Contact forces on a line: energy bounds for AABBC with masses 3 : 1 : 4

Particles on a continuous line, at zero total momentum, have H = Σpᵢ²/2mᵢ − Σgᵢⱼ δ(xᵢ − xⱼ), with ħ = 1, masses m_A = 3, m_B = 1 and m_C = 4, and couplings g_AA = 3, g_AB = 3, g_AC = 4, g_BB = 1 and g_BC = 1. Like particles are bosons. Bound the bottom E of the spectrum of AABBC, and test its stability.

Bounds given as decimals are rounded outwards (lower ones down, upper ones up), and decimal values of ε down. Percentages come from the printed numbers.

Pairs. If the kinetic energy is shared out as Σaᵢⱼpᵢⱼ², with pᵢⱼ conjugate to xᵢ − xⱼ, each attractive pair contributes at least −g²/4a. With μ the reduced mass, the naive a = 1/(8μ) drops the pairs' overall motion, and Hall and Post's a = (mᵢ + mⱼ)/(2μΣm) does not. Their optimized version also mixes spectators' momenta into each pᵢⱼ (particles are numbered alphabetically). Percentages are gaps to the best upper bound, relative to its size.
The attractive pairs AA, AB, AC, BB and BC get a = (1/12, 1/6, 7/96, 1/4, 5/32) and E ≥ −27 + 4 × (−27/2) + 2 × (−384/7) − 1 + 2 × (−8/5) = −6822/35 (144%), or a = (1/6, 2/9, 49/288, 1/6, 25/96) and E ≥ −27/2 + 4 × (−81/8) + 2 × (−1152/49) − 3/2 + 2 × (−24/25) ≥ −104.45 (31%). With p₁₂ = (p₁ − p₂)/2, p₁₃ = (p₁ − p₃)/2 + (29/88)(p₂ + p₄) + (31/88)p₅, p₁₅ = (p₁ − p₅)/2 − (1/13)p₂, p₃₄ = (p₃ − p₄)/2 and p₃₅ = (p₃ − p₅)/2 − (31/88)(p₁ + p₂) − (29/88)p₄, the shares can be a = (0.16903, 0.28191, 0.19759, 0.10272, 0.088117), rounded down, and E ≥ −93.84 (18%).

Orderings. Cut space into the orderings of the particles, and split each contact's g into shares y and y′ for the two orderings that meet there. In one ordering, give the particles numbers u that step up by y from left to right. Completing the squares |∂ᵢΨ + 2mᵢuᵢΨ|², with Σmu shifted to 0, absorbs those shares and leaves the energy ε = −2[Σmu² − (Σmu)²/Σm], so E ≥ min ε. One choice is y = g/2. Another is Barta's, 2mᵢuᵢ = −∂ᵢ ln ψ for ψ = exp(−Σκᵢⱼ|xᵢ − xⱼ|) with κ = μg, and then ε is ψ's local energy. Mirror images are counted together.
Here κ = 9/2 (AA), 9/4 (AB), 48/7 (AC), 1/2 (BB) and 4/5 (BC).
ordering | ε for y = g/2 | 2mu from ψ | its ε
AABBC | −125/2 | −111/7, −48/7, 16/5, 21/5, 536/35 | −93.01
AABCB | −425/8 | −111/7, −48/7, 16/5, 96/7, 29/5 | −95.20
AACBB | −125/2 | −111/7, −48/7, 424/35, 24/5, 29/5 | −96.43
ABABC | −569/6 | −111/7, −13/10, −33/14, 21/5, 536/35 | −81.82
ABACB | −103 | −111/7, −13/10, −33/14, 96/7, 29/5 | −84.01
ABBAC | −112 | −111/7, −13/10, −3/10, 15/7, 536/35 | −72.88
ABBCA | −125/2 | −111/7, −13/10, −3/10, 8/5, 111/7 | −85.03
ABCAB | −143/2 | −111/7, −13/10, 0, 159/14, 29/5 | −81.08
ABCBA | −49 | −111/7, −13/10, 0, 13/10, 111/7 | −85.51
ACABB | −761/8 | −111/7, −8/5, 48/7, 24/5, 29/5 | −78.41
ACBAB | −211/3 | −111/7, −8/5, 3/10, 159/14, 29/5 | −80.60
BAABC | −202/3 | −29/5, −159/14, −33/14, 21/5, 536/35 | −77.38
BAACB | −149/2 | −29/5, −159/14, −33/14, 96/7, 29/5 | −79.58
BABAC | −737/6 | −29/5, −159/14, −3/10, 15/7, 536/35 | −68.45
BACAB | −97 | −29/5, −159/14, 0, 159/14, 29/5 | −76.64
BBAAC | −173/2 | −29/5, −24/5, −48/7, 15/7, 536/35 | −66.26
Halving is limited by BABAC, where u = (0, 3/2, 3, 9/2, 13/2) and E ≥ −2[491/2 − 47²/12] = −737/6 (54%). Barta's choice is limited by AACBB, and gives E ≥ −96.43 (21%).

Best shares. Maximizing min ε, with y + y′ ≥ g at each contact, is a convex problem, whose solution is rounded here. The last column compares its multipliers with the orderings' probabilities in the best one-term trial state, each rounded so that they add up to 1.
ordering | y | ε | probability
AABBC | 1.5, 2.343, 0.5, −0.035 | −80.06 | 0.019 / 0.017
AABCB | 1.5, 2.435, 0.111, 1.035 | −80.05 | 0.053 / 0.047
AACBB | 1.5, 2.276, 0.889, 0.5 | −80.06 | 0.095 / 0.081
ABABC | 1.682, 0.657, 2.226, −0.039 | −80.05 | 0.022 / 0.022
ABACB | 1.741, 0.565, 1.977, 1.039 | −80.04 | 0.063 / 0.061
ABBAC | 1.759, 0.5, 0.774, 1.714 | −80.08 | 0.023 / 0.024
ABBCA | 1.899, 0.5, 0.431, 2.286 | −80.02 | 0.025 / 0.024
ABCAB | 1.902, 0.57, 2.023, 1.007 | −80.03 | 0.068 / 0.068
ABCBA | 1.993, 0.569, 0.569, 1.993 | −80.07 | 0.013 / 0.012
ACABB | 2.107, 1.724, 1.178, 0.5 | −80.04 | 0.104 / 0.099
ACBAB | 2.211, 0.43, 1.822, 1.101 | −80.08 | 0.064 / 0.064
BAABC | 1.318, 1.5, 2.334, −0.021 | −80.05 | 0.056 / 0.061
BAACB | 1.259, 1.5, 2.089, 1.021 | −80.03 | 0.158 / 0.165
BABAC | 1.241, 1.615, 0.666, 1.789 | −80.02 | 0.058 / 0.064
BACAB | 1.098, 1.911, 1.911, 1.098 | −80.04 | 0.088 / 0.092
BBAAC | 0.5, 1.385, 1.5, 1.893 | −80.03 | 0.091 / 0.099
So E ≥ −80.08, and with six decimals in y, E ≥ −80.04 (0.23%, 0.1 s).

Upper bounds. The state exp(−Σ c × gap between neighbours) is continuous if each rate c depends only on the two groups that the gap separates, and an ordering then has weight Π1/c, as does its mirror image.
Barta's ψ has c = 111/7 (A|ABBC), 29/5 (B|AABC), 536/35 (C|AABB), 159/7 (AA|BBC), 1201/70 (AB|ABC), 611/35 (AC|ABB), 53/5 (BB|AAC) and 683/35 (BC|AAB), and the weighted mean of its unrounded ε gives E ≤ −79.63. Rates (16, 5.9, 16, 22, 17, 18, 11, 19) give −79.65, and a sum of six such terms gives −79.86 (12 s).

Result. The same method bounds the fragments, whose energies are the break-up thresholds. For the whole cluster, −80.04 ≤ E ≤ −79.86. The thresholds obey E(AABC) ≥ −60.96, E(AAC) + E(BB) ≥ −45.09, E(AABB) ≥ −31.47 and E(ABBC) ≥ −27.37, and the rest are no lower than the last, so AABBC is stable by at least 18.